A sum of squares for the Hubbard model on a graph of six sites and nine bonds

The operator cᵢσ removes an electron of spin σ, with nᵢσ = c†ᵢσcᵢσ and nᵢ = nᵢ↑ + nᵢ↓. Summing over both spins, over all sites and over the bonds 1–2, 1–3, 2–4, 2–5, 2–6, 3–4, 3–5, 3–6, 5–6, H = −Σ t(c†ᵢσcⱼσ + h.c.) + Σ U nᵢ↑nᵢ↓. There are N particles. Enclose the lowest eigenvalue E₀ for
  t = −1 on 1–2, 1–3, 2–4, 3–4 and 2 elsewhere; U = −4; N = 2

Bounds are rounded outwards (lower ones down, upper ones up). Unless stated otherwise, percentages come from the rounded numbers as printed.

The aim is to write the energy as a constant plus squares A†A, whose means cannot be negative. H is unchanged by complex conjugation, ↑ ↔ ↓ and the site permutations (1 4), (2 3) and (5 6). Average the ground state over the group that these generate, and write ≃ between operators that then have equal means. Then H ≃ 16c†₁↑c₂↑ − 32c†₂↑c₅↑ − 8c†₅↑c₆↑ − 8n₁↑n₁↓ − 8n₂↑n₂↓ − 8n₅↑n₅↓. Take
  A₁ = 2n₃↓ + 5n₅↑ − 6c†₅↑c₃↑ (a G condition, as squares of one-body operators are called)
    A₁†A₁ = 36n₃↑ + 4n₃↓ + 25n₅↑ − 36n₃↑n₅↑ + 20n₃↓n₅↑ − (30c†₃↑c₅↑ + 12n₃↓c†₃↑c₅↑ + h.c.) ≃ 40n₂↑ + 25n₅↑ − 60c†₂↑c₅↑ − 36n₂↑n₅↑ + 20n₂↑n₅↓ − 24n₂↑c†₂↓c₅↓
  A₂ = 4n₂↑ − 3n₂↓ + 9n₅↑ − 6n₅↓ − 5c†₅↑c₆↑ + 5c†₆↑c₅↑ − 3n₆↑n₆↓
    A₂†A₂ = 16n₂↑ + 9n₂↓ + 106n₅↑ + 36n₅↓ + 25n₆↑ − 24n₂↑n₂↓ + 72n₂↑n₅↑ − 48n₂↑n₅↓ − 54n₂↓n₅↑ + 36n₂↓n₅↓ − 108n₅↑n₅↓ − 50n₅↑n₆↑ + 9n₆↑n₆↓ − 24n₂↑n₆↑n₆↓ + 18n₂↓n₆↑n₆↓ − 54n₅↑n₆↑n₆↓ + 36n₅↓n₆↑n₆↓ − (45c†₅↑c₆↑ + 15n₆↓c†₅↑c₆↑ + h.c.) ≃ 25n₂↑ + 167n₅↑ − 90c†₅↑c₆↑ − 24n₂↑n₂↓ + 108n₂↑n₅↑ − 102n₂↑n₅↓ − 99n₅↑n₅↓ − 50n₅↑n₆↑ − 30n₅↑c†₅↓c₆↓ − 6n₂↑n₅↑n₅↓ − 18n₅↑n₅↓n₆↑
  A₃ = 2n₄↑ + c†₄↑c₃↑ (a G condition)
    A₃†A₃ = n₃↑ + 4n₄↑ − n₃↑n₄↑ + (2c†₃↑c₄↑ + h.c.) ≃ 4n₁↑ + n₂↑ + 4c†₁↑c₂↑ − n₁↑n₂↑
  A₄ = 5n₂↑ − 4c†₂↑c₆↑ − 2n₂↑n₂↓
    A₄†A₄ = 25n₂↑ + 16n₆↑ − 16n₂↑n₂↓ − 16n₂↑n₆↑ − (20c†₂↑c₆↑ − 8n₂↓c†₂↑c₆↑ + h.c.) ≃ 25n₂↑ + 16n₅↑ − 40c†₂↑c₅↑ − 16n₂↑n₂↓ − 16n₂↑n₅↑ + 16n₂↑c†₂↓c₅↓
  A₅ = 3c†₅↑c₅↓ − 2c†₅↑c₆↓ (a G condition)
    A₅†A₅ = 9n₅↓ + 4n₆↓ − 9n₅↑n₅↓ − 4n₅↑n₆↓ − (6c†₅↓c₆↓ − 6n₅↑c†₅↓c₆↓ + h.c.) ≃ 13n₅↑ − 12c†₅↑c₆↑ − 9n₅↑n₅↓ − 4n₅↑n₆↓ + 12n₅↑c†₅↓c₆↓
  A₆ = c†₁↑c₁↓ (a G condition)
    A₆†A₆ = n₁↓ − n₁↑n₁↓ ≃ n₁↑ − n₁↑n₁↓
  (Σn − 2) ≃ −2 + 4n₁↑ + 4n₂↑ + 4n₅↑, whose mean is 0
Let W = 8A₁†A₁ + 2A₂†A₂ + 120A₃†A₃ + 12A₄†A₄ + 5A₅†A₅ + 240A₆†A₆ − 198(Σn − 2), and compare it with the energy term by term:
operator | coefficient in W | in 30H
c†₁↑c₂↑ | 120·4 = 480 | 480
c†₂↑c₅↑ | 8·(−60) + 12·(−40) = −960 | −960
c†₅↑c₆↑ | 2·(−90) + 5·(−12) = −240 | −240
n₁↑n₁↓ | 240·(−1) = −240 | −240
n₂↑n₂↓ | 2·(−24) + 12·(−16) = −240 | −240
n₅↑n₅↓ | 2·(−99) + 5·(−9) = −243 | −240
n₂↑ | 8·40 + 2·25 + 120 + 12·25 − 198·4 = −2 | 0
n₂↑n₅↓ | 8·20 + 2·(−102) = −44 | 0
n₂↑c†₂↓c₅↓ | 8·(−24) + 12·16 = 0 | 0
n₅↑ | 8·25 + 2·167 + 12·16 + 5·13 − 198·4 = −1 | 0
n₂↑n₅↑ | 8·(−36) + 2·108 + 12·(−16) = −264 | 0
n₂↑n₅↑n₅↓ | 2·(−6) = −12 | 0
n₅↑n₅↓n₆↑ | 2·(−18) = −36 | 0
n₅↑n₆↑ | 2·(−50) = −100 | 0
n₅↑c†₅↓c₆↓ | 2·(−30) + 5·12 = 0 | 0
n₁↑ | 120·4 + 240 − 198·4 = −72 | 0
n₁↑n₂↑ | 120·(−1) = −120 | 0
n₅↑n₆↓ | 5·(−4) = −20 | 0
1 | −198·(−2) = 396 | 0
So 30H ≃ W − 396 + 72n₁↑ + 2n₂↑ + n₅↑ + 120n₁↑n₂↑ + 264n₂↑n₅↑ + 44n₂↑n₅↓ + 3n₅↑n₅↓ + 100n₅↑n₆↑ + 20n₅↑n₆↓ + 12n₂↑n₅↑n₅↓ + 36n₅↑n₅↓n₆↑. As ⟨W⟩ ≥ 0 and products of n's have means in [0, 1] and the other terms in [−½, ½], E₀ ≥ −66/5 = −13.2.

For an upper bound, fill the orbital (−1, 3, 3, −1, 4, 4) with both spins. Then γᵢⱼ = ⟨c†ᵢcⱼ⟩ for one spin is the sum of vᵢvⱼ/|v|² over the orbitals v, so γ₁₁ = γ₄₄ = 1/52, γ₂₂ = γ₃₃ = 9/52, γ₅₅ = γ₆₆ = γ₅₆ = 4/13, γ₁₂ = γ₁₃ = γ₂₄ = γ₃₄ = −3/52, γ₂₅ = γ₂₆ = γ₃₅ = γ₃₆ = 3/13. By Wick's theorem, ⟨nᵢnⱼ⟩ = γᵢᵢγⱼⱼ − γᵢⱼ², without the last term for opposite spins, so ⟨n₁↑n₁↓⟩ = ⟨n₄↑n₄↓⟩ = 1/2704, ⟨n₂↑n₂↓⟩ = ⟨n₃↑n₃↓⟩ = 81/2704, ⟨n₅↑n₅↓⟩ = ⟨n₆↑n₆↓⟩ = 16/169. This gives 16·(−3/52) − 32·(3/13) − 8·(4/13) = −140/13 from the hopping and −8·(1/2704) − 8·(81/2704) − 8·(16/169) = −1 from the interaction. So ⟨H⟩ = −153/13 ≤ −11.7692.

Hence −13.2 ≤ E₀ ≤ −11.7692, a gap of 13% of the energy that the trial state gains by hopping (10.769). Numerically (uncertified) E₀ ≈ −12.0113, so the lower bound has 83% of the slack. Of the unrounded lower bound's slack in the ground state, in shares rounded to add up, the squares in turn hold 17%, 39%, 10%, 4%, 2%, 12%, and the leftover terms 16%.